Young-diagram inequalities for an SU(4) strip with three sites and two triangles per cell

For each n ∈ ℤ, the sites aₙ, bₙ and cₙ have four states (colours), P swaps two sites, and

H = Σₙ [4 [P(aₙ, bₙ) + P(aₙ, cₙ) + P(bₙ, cₙ) + P(cₙ, aₙ₊₁)] + 3 P(aₙ, aₙ₊₁)].

Bound the ground-state energy per cell, e, in exact rationals.

Bounds and percentage ranges are rounded outwards (lower ends down, upper ends up), but values after ≈ are rounded to the nearest. The gap and percentages come from the printed bounds.

Averaged over n, let x = ⟨P(aₙ, bₙ)⟩, y = ⟨P(aₙ, cₙ)⟩, z = ⟨P(aₙ, aₙ₊₁)⟩, u = ⟨P(bₙ, cₙ)⟩ and v = ⟨P(cₙ, aₙ₊₁)⟩, so that e = 4x + 4y + 3z + 4u + 4v. A block here is two groups of sites, with one coupling inside each and one between them. The sum P(A) of all swaps in a group equals Σ(column − row) over the boxes of its Young diagram, which has at most four rows and is written by row lengths. The swaps across are P(A; B) = P(A ∪ B) − P(A) − P(B), and α⊗β → γ gives the diagrams of A, B and A ∪ B. A block's lowest level is a linear inequality on the means, and a linear program combines these.

Single bonds give x ≥ −1, y ≥ −1, z ≥ −1, u ≥ −1 and v ≥ −1, so e ≥ −4 − 4 − 3 − 4 − 4 = −19. Such blocks of three or four gain nothing in x, y, z, u and v alone.

Blocks of up to five sites:
- P(c₁, b₂, c₂, a₃; a₂) is least for [211]⊗[1] → [2111], at −5 + 2 = −3, so x + y + z + v ≥ −3 (the last optimum had −4).
- 2P(a₁, a₂; c₁) − P(a₁, a₂) is least for [11]⊗[1] → [111], at 2(−3 + 1) − (−1) = −3, tied with [2]⊗[1] → [21], so 2y − z + 2v ≥ −3.
Then e = (2/3)x + (10/3)(x + y + z + v) + (1/3)(2y − z + 2v) + 4u ≥ −2/3 − 10 − 1 − 4 = −47/3 ≈ −15.6667. An optimal point is x = −1, y = −1, z = −1/3, u = −1, v = −2/3.

Blocks of six sites:
- P(a₁, c₁, b₂, c₂, a₃; a₂) is least for [221]⊗[1] → [2211], at −5 + 2 = −3, tied with [311]⊗[1] → [3111], so x + y + 2z + v ≥ −3 (was −10/3).
Then e = 2x + 2(x + y + 2z + v) + (2y − z + 2v) + 4u ≥ −2 − 6 − 3 − 4 = −15. An optimal point is x = −1, y = −1, z = −1/5, u = −1, v = −3/5.

Bring in the uncoupled p = ⟨P(bₙ, aₙ₊₁)⟩, which must cancel in the end:
- 3P(a₁, b₁, a₂; c₁) − P(a₁, b₁, a₂) is least for [111]⊗[1] → [1111], at 3(−6 + 3) − (−3) = −6, tied with [21]⊗[1] → [211] and [3]⊗[1] → [31], so −x + 3y − z + 3u + 3v − p ≥ −6.
- P(a₁, b₁, c₁, b₂, c₂; a₂) is least for [221]⊗[1] → [2211], at −5 + 2 = −3, tied with [311]⊗[1] → [3111], so x + y + z + v + p ≥ −3.
Then e = (5/2)x + (5/8)(−x + 3y − z + 3u + 3v − p) + (3/2)(x + y + 2z + v) + (5/8)(x + y + z + v + p) + (17/8)u ≥ −5/2 − 15/4 − 9/2 − 15/8 − 17/8 = −59/4 = −14.75. An optimal point is x = −1, y = −1, z = −1/4, u = −1, v = −1/2, p = −1/4.

Bring in the uncoupled q = ⟨P(cₙ, bₙ₊₁)⟩ and r = ⟨P(cₙ, cₙ₊₁)⟩, which must cancel in the end:
- P(a₁, b₁, b₂, c₂; c₁, a₂) is least for [211]⊗[2] → [2211], at −5 + 2 − 1 = −4, tied with [22]⊗[11] → [2211], [22]⊗[2] → [222] and [31]⊗[11] → [3111], so x + 2y + z + u + p + q + r ≥ −4.
- 3P(c₁, b₂, c₂; a₂) − P(c₁, b₂, c₂) is least for [111]⊗[1] → [1111], at 3(−6 + 3) − (−3) = −6, tied with [21]⊗[1] → [211] and [3]⊗[1] → [31], so 3x + 3y − u + 3v − q − r ≥ −6.
- 2P(b₁, a₂; c₁) − P(b₁, a₂) is least for [11]⊗[1] → [111], at 2(−3 + 1) − (−1) = −3, tied with [2]⊗[1] → [21], so 2u + 2v − p ≥ −3.
Then e = (5/9)x + (5/9)(x + 2y + z + u + p + q + r) + (11/9)(x + y + 2z + v) + (5/9)(3x + 3y − u + 3v − q − r) + (26/9)u + (5/9)(2u + 2v − p) ≥ −5/9 − 20/9 − 11/3 − 10/3 − 26/9 − 5/3 = −43/3 ≈ −14.3333. An optimal point is x = −1, y = −1, z = −1/3, u = −1, v = −1/3, p = 1/3, q = 1/3, r = −1/3.

All two-group blocks of up to six among seven consecutive sites (ordered a₁, b₁, c₁, a₂, …), with 18 unknowns, give e ≥ −1731/121 ≈ −14.3058 from 9 inequalities, a separate certificate that is not printed. The uncoupled p, q and r were picked with hindsight, by trying subsets of the means in this program's certificate.

From above, take products of antisymmetrized blocks. A swap is −1 inside one, and between blocks its mean is the chance of equal colours. Periods of 1, 2, 3 and 4 cells were searched.
- Single sites, repeated every two cells: give colour 1 to a₁, b₂, colour 2 to b₁, a₂ and colour 3 to c₁, c₂. Then x = 0, y = 0, z = 0, u = 0 and v = 0, so e ≤ 0.
- Pairs, repeated every four cells: antisymmetrize b₁c₁ in colours {1, 2}, a₂b₂ in colours {3, 4}, c₂a₃ in colours {1, 2}, b₃c₃ in colours {3, 4}, a₄b₄ in colours {1, 2} and c₄a₅ in colours {3, 4}. Then x = (2×0 − 2×1)/4 = −1/2, y = 0, z = (2×1/2 + 2×0)/4 = 1/4, u = (−2×1 + 2×0)/4 = −1/2 and v = (2×0 − 2×1)/4 = −1/2, so e ≤ −21/4 = −5.25.
- Up to four sites, repeated every two cells: antisymmetrize a₁b₁c₁ in colours {1, 2, 3} and a₂b₂c₂ in colours {1, 2, 4}. Then x = −1, y = −1, z = 2/9, u = −1 and v = 2/9, so e ≤ −94/9 ≈ −10.4444.

Numerically, weighted clusters of 8 sites certify e ≥ −13.023 (1 s for the best cluster tried), and a matrix-product state of bond dimension 32 certifies e ≤ −12.601 (7 s). The gap between the rational bounds −1731/121 (from all two-group blocks) and −94/9 is 3.86, about 22% of the best upper bound's depth below the infinite-temperature energy of 4.75. By the numerical bounds, the rational lower bound's own error is 33 to 45% of that gap.

The matrix-product state has x = −0.845, y = −0.828, z = −0.155, u = −0.943, v = −0.418, p = −0.038, q = 0.097 and r = 0.168 (uncertified). Its excess over −43/3 is the sum of each inequality's slack times its multiplier:

inequality | slack | multiplier | product
x ≥ −1 | 0.155 | 5/9 | 0.086
x + 2y + z + u + p + q + r ≥ −4 | 0.628 | 5/9 | 0.349
x + y + 2z + v ≥ −3 | 0.599 | 11/9 | 0.732
3x + 3y − u + 3v − q − r ≥ −6 | 0.405 | 5/9 | 0.225
u ≥ −1 | 0.057 | 26/9 | 0.165
2u + 2v − p ≥ −3 | 0.316 | 5/9 | 0.176

These products, from the rounded means, add up to 1.733.

With coupling J on the x, y, u and v bonds, e = Jx + Jy + 3z + Ju + Jv. Leaving out the uncoupled pairs, the inequalities above give:

J | optimal x, y, z, u, v | e ≥
0 to 3/2 | 0, −1/3, −1, −1, −2/3 | −3 − 2J
3/2 to 12 | −1, −1, −1/5, −1, −3/5 | −3/5 − (18/5)J